H⁻ in a trap, lowest ³Pᵉ state: a moment bootstrap for the energy, and which identities to add

Electrons 1 and 2 move around a fixed nucleus of charge 1. Their distances from it are a and b, and from each other u, and ∇ acts on the coordinates of both. A harmonic trap of frequency 0.04 pulls both towards the nucleus. E is the lowest level with orbital angular momentum 1 and even parity. In atomic units
  H = −∇²/2 + V, with V = −1/a − 1/b + 1/u + a²/1250 + b²/1250.
A large variational calculation gives E ≈ −0.049755 (computed). The task is to prove a lower bound without a basis set.

The configurations are |a − b| ≤ u ≤ a + b. The cosines of the triangle's angles at 1, 2 and the nucleus are c₁ = (a² + u² − b²)/(2au), c₂ = (b² + u² − a²)/(2bu) and c = (a² + b² − u²)/(2ab). The Cartesian coordinates x₁, y₁, x₂, y₂ are measured from the nucleus. The lowest state with angular momentum 0 about the z axis is unique and has no nodes beyond those that its symmetry forces, so it is χ times a function of a, b and u that is symmetric in a and b, where χ = x₁y₂ − y₁x₂. As ∇²χ = 0, ∇²(χf) = χΔf, where Δf = ∇²f + 2∇χ·∇f/χ. Then
  |∇a|² = 1, |∇b|² = 1, |∇u|² = 2, ∇a·∇b = 0, ∇a·∇u = c₁, ∇b·∇u = c₂, Δa = 4/a, Δb = 4/b, Δu = 8/u.

Let ψ be the lowest state, ⟨X⟩ the mean of X with weight |ψ|², and g = ∇ ln(ψ/χ). For any function f, ⟨f(H − E)⟩ = 0, which after integrating by parts reads
  ⟨f|g|²/2 + f(V − E) − Δf/4⟩ = 0.
For any vector field Y, integrating by parts gives
  ⟨Y·g + div Y/2⟩ = 0,
where div includes the weight |χ|², so that div(h∇v) = ∇h·∇v + hΔv. Here Y and ∇f must stay bounded near the charges, have no jumps, and grow at most like a power, so that no boundary term is left. The bootstrap keeps a few of these identities, forgets that they come from a wave function, and allows any probability distribution of the configuration and of g that satisfies them. The bound is the lowest energy of any allowed distribution. An identity that this distribution already satisfies can't improve it alone. One that it violates may not either, if other distributions tie with it. To prove a bound, add the identities with multipliers, so that f and Y become sums, and κ multiplies the virial theorem, ⟨|g|²/2 − V′/2⟩ = 0, where V′ is the derivative of V with respect to a dilation, which multiplies each term by its degree in length. Completing the square in g gives
  ⟨f(V − E) − κV′/2 − Δf/4 + div Y/2 − |Y|²/(2(f + κ))⟩ ≤ 0, provided that f ≥ 0 and f + κ ≥ 0.
So if the function in these brackets is nowhere negative with E₀ in place of E, then (E − E₀)⟨f⟩ ≥ 0, and E ≥ E₀. “Proved” means that this was verified rigorously for all configurations by Bernstein subdivision. Proved bounds are rounded down, and the gaps and their percentages come from the bounds and E as printed. Limits are for ε → 0⁺, and a vanishing probability can still add to a mean that is large there. The distributions are rounded, so they meet even the kept identities only to within about 3% of their terms.

Each round scans a list of 25 simple identities for single additions, taking each f with its matching Y. It also looks for groups, by adding all the identities up to some degree and, if they gain, dropping the least useful in turn. It sets aside additions that gain too little, are numerically doubtful, or would bring more than 8 new identities or 20 in all. Of the rest it keeps the one with the largest estimate of ln(old gap/new gap)/(n + 1), even if another has a better bound. Here n is the number of identities added, and the gap is to the computed E. Any other additions shown are picked afterwards, and only if their bounds are worse and don't nearly tie. The tests on the distributions also come afterwards, and play no part in the choice.

Start with (1) and (2):
  (1) f = 1: ⟨|g|²⟩/2 − ⟨1/a⟩ − ⟨1/b⟩ + ⟨1/u⟩ + ⟨a²⟩/1250 + ⟨b²⟩/1250 − E = 0.
  (2) Y = ∇a + ∇b: ⟨∇a·g⟩ + ⟨∇b·g⟩ + 2⟨1/a⟩ + 2⟨1/b⟩ = 0.
With f = 1 and Y = 0.5∇a + 0.5∇b, E ≥ −0.111 is proved, which leaves a gap of 0.061 to the computed E.
The allowed distribution with the lowest energy is about this one (computed), which no wave function has:
  probability 1 at a = 5.4, b = 5.4, u = 10.8 (in line on opposite sides of the nucleus), with g = −0.5∇a − 0.5∇b
  probability 0.13ε at a = 5 + ε, b = ε, u = 5 (electron 2 at the nucleus, in line on the same side of the nucleus), with g = −0.5∇a − 0.5∇b

Round 1. Some of the candidate identities, tested on this distribution with E = −0.111:
  (3) f = au + bu: ⟨(au + bu)|g|²⟩/2 − ⟨c₁ + c₂⟩/2 − 2⟨a/u⟩ − ⟨u/a⟩ − 2⟨b/u⟩ − ⟨u/b⟩ + ⟨a⟩ − ⟨au/b⟩ − ⟨bu/a⟩ + ⟨b⟩ − 2⟨u⟩ + ⟨a³u⟩/1250 + ⟨a²bu⟩/1250 + ⟨ab²u⟩/1250 + ⟨b³u⟩/1250 − E⟨au + bu⟩ = 0.
    Here the left side is 29.2 − 1.0 − 1.0 − 2.0 − 1.0 − 2.7 + 5.4 − 14.1 − 10.8 + 5.4 − 21.6 + 1.4 + 1.4 + 1.4 + 1.4 + 12.9 ≈ 4.3.
  (4) Y = au∇b + bu∇a: ⟨bu∇a·g⟩ + ⟨au∇b·g⟩ + 2⟨au/b⟩ + 2⟨bu/a⟩ + ⟨ac₂⟩/2 + ⟨bc₁⟩/2 = 0.
    Here the left side is −29.2 − 29.2 + 28.1 + 21.6 + 2.7 + 2.7 ≈ −3.3.
  (5) Y = au∇a + bu∇b: ⟨au∇a·g⟩ + ⟨bu∇b·g⟩ + 5⟨u⟩ + ⟨ac₁⟩/2 + ⟨bc₂⟩/2 = 0.
    Here the left side is −29.2 − 29.2 + 54.0 + 2.7 + 2.7 ≈ 1.0.
  (6) f = u: ⟨u|g|²⟩/2 − 2⟨1/u⟩ + 1 − ⟨u/a⟩ − ⟨u/b⟩ + ⟨a²u⟩/1250 + ⟨b²u⟩/1250 − E⟨u⟩ = 0.
    Here the left side is 2.70 − 0.19 + 1.00 − 2.00 − 2.65 + 0.25 + 0.25 + 1.20 ≈ 0.56.
  (7) Y = u∇a + u∇b: ⟨u∇a·g⟩ + ⟨u∇b·g⟩ + ⟨c₁ + c₂⟩/2 + 2⟨u/a⟩ + 2⟨u/b⟩ = 0.
    Here the left side is −5.40 − 5.40 + 1.00 + 4.00 + 5.30 ≈ −0.50.
  (8) The virial theorem, from ⟨[H, G]⟩ = 0 for the generator G of dilations: ⟨|g|²⟩/2 − ⟨1/a⟩/2 − ⟨1/b⟩/2 + ⟨1/u⟩/2 − ⟨a²⟩/1250 − ⟨b²⟩/1250 = 0.
    Here the left side is 0.250 − 0.093 − 0.158 + 0.046 − 0.023 − 0.023 ≈ −0.001.
  (9) Y = ∇u: ⟨∇u·g⟩ + 4⟨1/u⟩ = 0.
    Here the left side is −1.00 + 0.37 ≈ −0.63.
Adding identities to those kept so far would give (computed):
  (3), (4) and (5): no gain (meaning under about 1% of what is left to gain)
  (6) and (7): E ≥ −0.087
  (8): no gain
  (9): E ≥ −0.077
Keep (9). With f = 1 and Y = 0.536∇a + 0.536∇b − 0.07∇u, E ≥ −0.078 is proved, which leaves a gap of 0.028.
The allowed distribution with the lowest energy is about this one (computed), which no wave function has:
  probability 0.57 at a = 5.41, b = 5.3, u = 10.41 (153° apart as seen from the nucleus), with g = −0.536∇a − 0.536∇b + 0.07∇u
  probability 0.43 at a = 9.1, b = 1.85, u = 7.25 (in line on the same side of the nucleus), with g = −0.536∇a − 0.536∇b + 0.07∇u

Round 2. Some of the candidate identities, tested on this distribution with E = −0.078:
  (10) f = a² + b²: ⟨(a² + b²)|g|²⟩/2 − 5 − ⟨a²/b⟩ + ⟨a²/u⟩ − ⟨a⟩ − ⟨b²/a⟩ + ⟨b²/u⟩ − ⟨b⟩ + ⟨a⁴⟩/1250 + ⟨a²b²⟩/625 + ⟨b⁴⟩/1250 − E⟨a² + b²⟩ = 0.
    Here the left side is 18.0 − 5.0 − 22.4 + 6.5 − 7.0 − 3.1 + 1.7 − 3.8 + 2.7 + 0.9 + 0.4 + 5.4 ≈ −5.7.
  (11) Y = a²∇b + b²∇a: ⟨b²∇a·g⟩ + ⟨a²∇b·g⟩ + 2⟨a²/b⟩ + 2⟨b²/a⟩ = 0.
    Here the left side is −8.2 − 29.4 + 44.8 + 6.2 ≈ 13.4.
  (12) Y = a∇u + b∇u: ⟨(a + b)∇u·g⟩ + ⟨c₁ + c₂⟩/2 + 4⟨a/u⟩ + 4⟨b/u⟩ = 0.
    Here the left side is −4.85 + 0.55 + 3.34 + 1.60 ≈ 0.64.
  (8) as above.
    Here the left side is 0.251 − 0.076 − 0.170 + 0.057 − 0.042 − 0.014 ≈ 0.006.
  (13) Y = a∇b + b∇a: ⟨b∇a·g⟩ + ⟨a∇b·g⟩ + 2⟨a/b⟩ + 2⟨b/a⟩ = 0.
    Here the left side is −1.78 − 3.81 + 5.39 + 1.29 ≈ 1.09.
  (7) as above.
    Here the left side is −4.23 − 4.67 + 0.55 + 2.88 + 5.61 ≈ 0.14.
  (14) Y = a²∇a + b²∇b: ⟨a²∇a·g⟩ + ⟨b²∇b·g⟩ + 3⟨a⟩ + 3⟨b⟩ = 0.
    Here the left side is −24.4 − 8.4 + 21.0 + 11.4 ≈ −0.4.
Adding identities to those kept so far would give (computed):
  (12): E ≥ −0.0758
  (8): no gain
  (13): E ≥ −0.0731
  (7): E ≥ −0.0768
  (10), (11) and (14): E ≥ −0.0662
Keep (10), (11) and (14). Leaving one of them out would give, for example (computed):
  (10) and (11) alone: E ≥ −0.0711
With f = 1 + 0.011a² + 0.011b² and Y = (0.5 + 0.007a² + 0.007b²)∇a + (0.5 + 0.007a² + 0.007b²)∇b − 0.132∇u, E ≥ −0.0665 is proved, which leaves a gap of 0.017.
The allowed distribution with the lowest energy is about this one (computed), which no wave function has:
  probability 0.67 at a = 6.23, b = 6.23, u = 10.8 (120° apart as seen from the nucleus), with g = −0.563∇a − 0.563∇b + 0.071∇u
  probability 0.33 at a = 6.8, b = 1.6, u = 5.2 (in line on the same side of the nucleus), with g = −0.548∇a − 0.548∇b + 0.086∇u
  probability 0.043ε² at a = ε + ε², b = ε², u = ε (both at the nucleus, in line on the same side of the nucleus), with g = −0.5∇a − 0.5∇b + 0.13∇u

Round 3. Some of the candidate identities, tested on this distribution with E = −0.0665:
  (13) as above.
    Here the left side is −2.34 − 3.52 + 4.15 + 1.50 ≈ −0.21.
  (8) as above.
    Here the left side is 0.271 − 0.078 − 0.178 + 0.063 − 0.033 − 0.021 ≈ 0.024.
  (4) as above.
    Here the left side is −23.9 − 30.0 + 29.1 + 15.3 + 0.7 + 2.1 ≈ −6.7.
  (7) as above.
    Here the left side is −4.42 − 4.72 + 0.58 + 2.83 + 4.47 ≈ −1.26.
Adding identities to those kept so far would give (computed):
  (13): E ≥ −0.0658
  (8): E ≥ −0.0652
  (4): E ≥ −0.0600
  (7): E ≥ −0.0605
Keep (4). With f = 1 + 0.014a² + 0.014b² and Y = (0.501 + 0.01a² + 0.0123b² − 0.004bu)∇a + (0.501 + 0.0123a² − 0.004au + 0.01b²)∇b − 0.16∇u, E ≥ −0.0604 is proved, which leaves a gap of 0.011.
The allowed distribution with the lowest energy is about this one (computed), which no wave function has:
  probability 0.862 at a = 7.56, b = 3.62, u = 8.01 (84° apart as seen from the nucleus), with g = −0.563∇a − 0.551∇b + 0.081∇u
  probability 0.11 at a = 3.6, b = 3.6, u = 6.7 (137° apart as seen from the nucleus), with g = −0.509∇a − 0.509∇b + 0.12∇u
  probability 0.028 at a = 3.44, b = 0.66, u = 2.78 (in line on the same side of the nucleus), with g = −0.527∇a − 0.523∇b + 0.14∇u
  probability 0.036ε² at a = ε + ε², b = ε², u = ε (both at the nucleus, in line on the same side of the nucleus), with g = −0.501∇a − 0.501∇b + 0.16∇u

Round 4. Some of the candidate identities, tested on this distribution with E = −0.0604:
  (8) as above.
    Here the left side is 0.250 − 0.076 − 0.174 + 0.067 − 0.041 − 0.010 ≈ 0.016.
  (15) Y = au∇u + bu∇u: ⟨(au + bu)∇u·g⟩ + 5⟨a⟩ + 5⟨b⟩ + ⟨u(c₁ + c₂)⟩/2 = 0.
    Here the left side is −44.7 + 35.0 + 17.7 + 5.0 ≈ 13.0.
  (6) as above.
    Here the left side is 1.94 − 0.27 + 1.00 − 1.14 − 2.23 + 0.32 + 0.08 + 0.47 ≈ 0.17.
  (7) as above.
    Here the left side is −3.71 − 3.95 + 0.64 + 2.28 + 4.46 ≈ −0.28.
  (16) f = a + b: ⟨(a + b)|g|²⟩/2 − ⟨1/a⟩ − ⟨1/b⟩ − 2 − ⟨a/b⟩ + ⟨a/u⟩ − ⟨b/a⟩ + ⟨b/u⟩ + ⟨a³⟩/1250 + ⟨a²b⟩/1250 + ⟨ab²⟩/1250 + ⟨b³⟩/1250 − E⟨a + b⟩ = 0.
    Here the left side is 2.67 − 0.15 − 0.35 − 2.00 − 2.06 + 0.91 − 0.53 + 0.46 + 0.30 + 0.15 + 0.07 + 0.04 + 0.64 ≈ 0.15.
  (13) as above.
    Here the left side is −1.70 − 3.63 + 4.11 + 1.06 ≈ −0.16.
  (17) Y = a∇a + b∇b: ⟨a∇a·g⟩ + ⟨b∇b·g⟩ + 5 = 0.
    Here the left side is −3.39 − 1.80 + 5.00 ≈ −0.19.
  (12) as above.
    Here the left side is −5.66 + 0.64 + 3.63 + 1.82 ≈ 0.43.
Adding identities to those kept so far would give (computed):
  (8): E ≥ −0.0589
  (15): E ≥ −0.0579
  (6) and (7): E ≥ −0.0593
  (13), (16) and (17): E ≥ −0.0591
  (12): E ≥ −0.0594
Keep (15). With f = 1 + 0.0077a² + 0.0077b² and Y = (0.501 + 0.006a² + 0.0082b² − 0.0033bu)∇a + (0.501 + 0.0082a² − 0.0033au + 0.006b²)∇b + (−0.1527 + 0.00035au + 0.00035bu)∇u, E ≥ −0.0581 is proved, which leaves a gap of 0.0083.
The allowed distribution with the lowest energy is about this one (computed), which no wave function has:
  probability 0.31 at a = 7.2, b = 3.6, u = 10.8 (in line on opposite sides of the nucleus), with g = −0.527∇a − 0.499∇b + 0.075∇u
  probability 0.28 at a = 8.61, b = 4.75, u = 8.02 (67° apart as seen from the nucleus), with g = −0.576∇a − 0.583∇b + 0.066∇u
  probability 0.25 at a = 6.58, b = 4.19, u = 8.84 (108° apart as seen from the nucleus), with g = −0.533∇a − 0.524∇b + 0.081∇u
  probability 0.16 at a = 5.22, b = 1.24, u = 3.98 (in line on the same side of the nucleus), with g = −0.541∇a − 0.544∇b + 0.12∇u
  probability 0.013ε² at a = ε + ε², b = ε², u = ε (both at the nucleus, in line on the same side of the nucleus), with g = −0.501∇a − 0.501∇b + 0.153∇u

Round 5. Some of the candidate identities, tested on this distribution with E = −0.0581:
  (6) as above.
    Here the left side is 2.00 − 0.26 + 1.00 − 1.18 − 2.44 + 0.36 + 0.11 + 0.49 ≈ 0.08.
  (7) as above.
    Here the left side is −3.97 − 4.16 + 0.65 + 2.37 + 4.89 ≈ −0.22.
  (18) Y = u∇u: ⟨u∇u·g⟩ + 5 = 0.
    Here the left side is −5.30 + 5.00 ≈ −0.30.
  (8) as above.
    Here the left side is 0.248 − 0.072 − 0.173 + 0.066 − 0.042 − 0.012 ≈ 0.015.
  (17) as above.
    Here the left side is −3.37 − 1.85 + 5.00 ≈ −0.22.
Adding identities to those kept so far would give (computed):
  (6) and (7): E ≥ −0.0573
  (6), (8) and (18): E ≥ −0.0558
  (8): E ≥ −0.0573
  (17): E ≥ −0.0573
  (18): E ≥ −0.0572
Keep (6), (8) and (18). Leaving one of them out would give, for example (computed):
  (6) and (18) alone: E ≥ −0.0568
  (6) and (8) alone: E ≥ −0.0569
With f = 1 + 0.02u + 0.0101a² + 0.0101b², Y = (0.597 + 0.008a² + 0.01014b² − 0.0034bu)∇a + (0.597 + 0.01014a² − 0.0034au + 0.008b²)∇b + (−0.158 − 0.014u + 0.0014au + 0.0014bu)∇u and κ = 0.2, E ≥ −0.056 is proved, which leaves a gap of 0.0062.
The allowed distribution with the lowest energy is about this one (computed), which no wave function has:
  probability 0.38 at a = 8.47, b = 4.95, u = 9.2 (82° apart as seen from the nucleus), with g = −0.537∇a − 0.533∇b + 0.048∇u
  probability 0.33 at a = 3.8, b = 3.8, u = 6.9 (130° apart as seen from the nucleus), with g = −0.472∇a − 0.472∇b + 0.11∇u
  probability 0.16 at a = 6.5, b = 1.7, u = 4.8 (in line on the same side of the nucleus), with g = −0.535∇a − 0.538∇b + 0.097∇u
  probability 0.13 at a = 9.8, b = 3.8, u = 13.6 (in line on opposite sides of the nucleus), with g = −0.516∇a − 0.477∇b + 0.035∇u

Round 6. Some of the candidate identities, tested on this distribution with E = −0.056:
  (16) as above.
    Here the left side is 2.43 − 0.17 − 0.29 − 2.00 − 1.93 + 0.84 − 0.64 + 0.48 + 0.33 + 0.17 + 0.09 + 0.06 + 0.60 ≈ −0.03.
  (13) as above.
    Here the left side is −1.76 − 3.34 + 3.85 + 1.29 ≈ 0.04.
  (12) as above.
    Here the left side is −5.92 + 0.67 + 3.37 + 1.92 ≈ 0.04.
  (19) Y = u²∇a + u²∇b: ⟨u²∇a·g⟩ + ⟨u²∇b·g⟩ + 2⟨u²/a⟩ + 2⟨u²/b⟩ + ⟨u(c₁ + c₂)⟩ = 0.
    Here the left side is −35.0 − 35.3 + 21.9 + 38.3 + 12.1 ≈ 2.0.
  (20) Y = u²∇u: ⟨u²∇u·g⟩ + 6⟨u⟩ = 0.
    Here the left side is −50.0 + 49.9 ≈ −0.1.
  (21) Y = ab∇a + ab∇b: ⟨ab∇a·g⟩ + ⟨ab∇b·g⟩ + 5⟨a⟩/2 + 5⟨b⟩/2 = 0.
    Here the left side is −12.8 − 13.2 + 17.0 + 9.8 ≈ 0.8.
  (17) as above.
    Here the left side is −3.13 − 1.82 + 5.00 ≈ 0.05.
  (22) Y = ab∇u: ⟨ab∇u·g⟩ + 4⟨ab/u⟩ + ⟨ac₂⟩/2 + ⟨bc₁⟩/2 = 0.
    Here the left side is −16.4 + 12.6 + 1.3 + 1.7 ≈ −0.8.
  (23) Y = a²∇u + b²∇u: ⟨(a² + b²)∇u·g⟩ + 4⟨a²/u⟩ + 4⟨b²/u⟩ + ⟨ac₁⟩ + ⟨bc₂⟩ = 0.
    Here the left side is −39.0 + 23.9 + 7.7 + 6.2 + 2.1 ≈ 0.9.
  (7) as above.
    Here the left side is −3.77 − 3.91 + 0.67 + 2.62 + 4.45 ≈ 0.06.
Adding identities to those kept so far would give (computed):
  (17): no gain
  (22): E ≥ −0.0554
  (7): E ≥ −0.0555
  (12), (13), (16), (19), (20), (21) and (23): E ≥ −0.0516
  (12): no gain
Keep (12), (13), (16), (19), (20), (21) and (23). Leaving one of them out would give, for example (computed):
  (12), (13), (16), (19), (20) and (21) alone: E ≥ −0.0528
  (12), (13), (16), (19), (20) and (23) alone: E ≥ −0.0528
With f = 1 + 0.134a + 0.134b + 0.1u + 0.0059a² + 0.0059b², Y = (0.7602 + 0.09b + 0.007a² + 0.009ab + 0.00924b² − 0.0143bu + 0.01u²)∇a + (0.7602 + 0.09a + 0.00924a² + 0.009ab − 0.0143au + 0.007b² + 0.01u²)∇b + (−0.227 − 0.048a − 0.048b + 0.078u + 0.004a² − 0.004au + 0.004b² − 0.004bu − 0.0015u²)∇u and κ = 0.4, E ≥ −0.05168 is proved, which leaves a gap of 0.0019.
One more round was tried, but did not end in a better proved bound.

With 18 identities, the gap is 3.1% of the first one.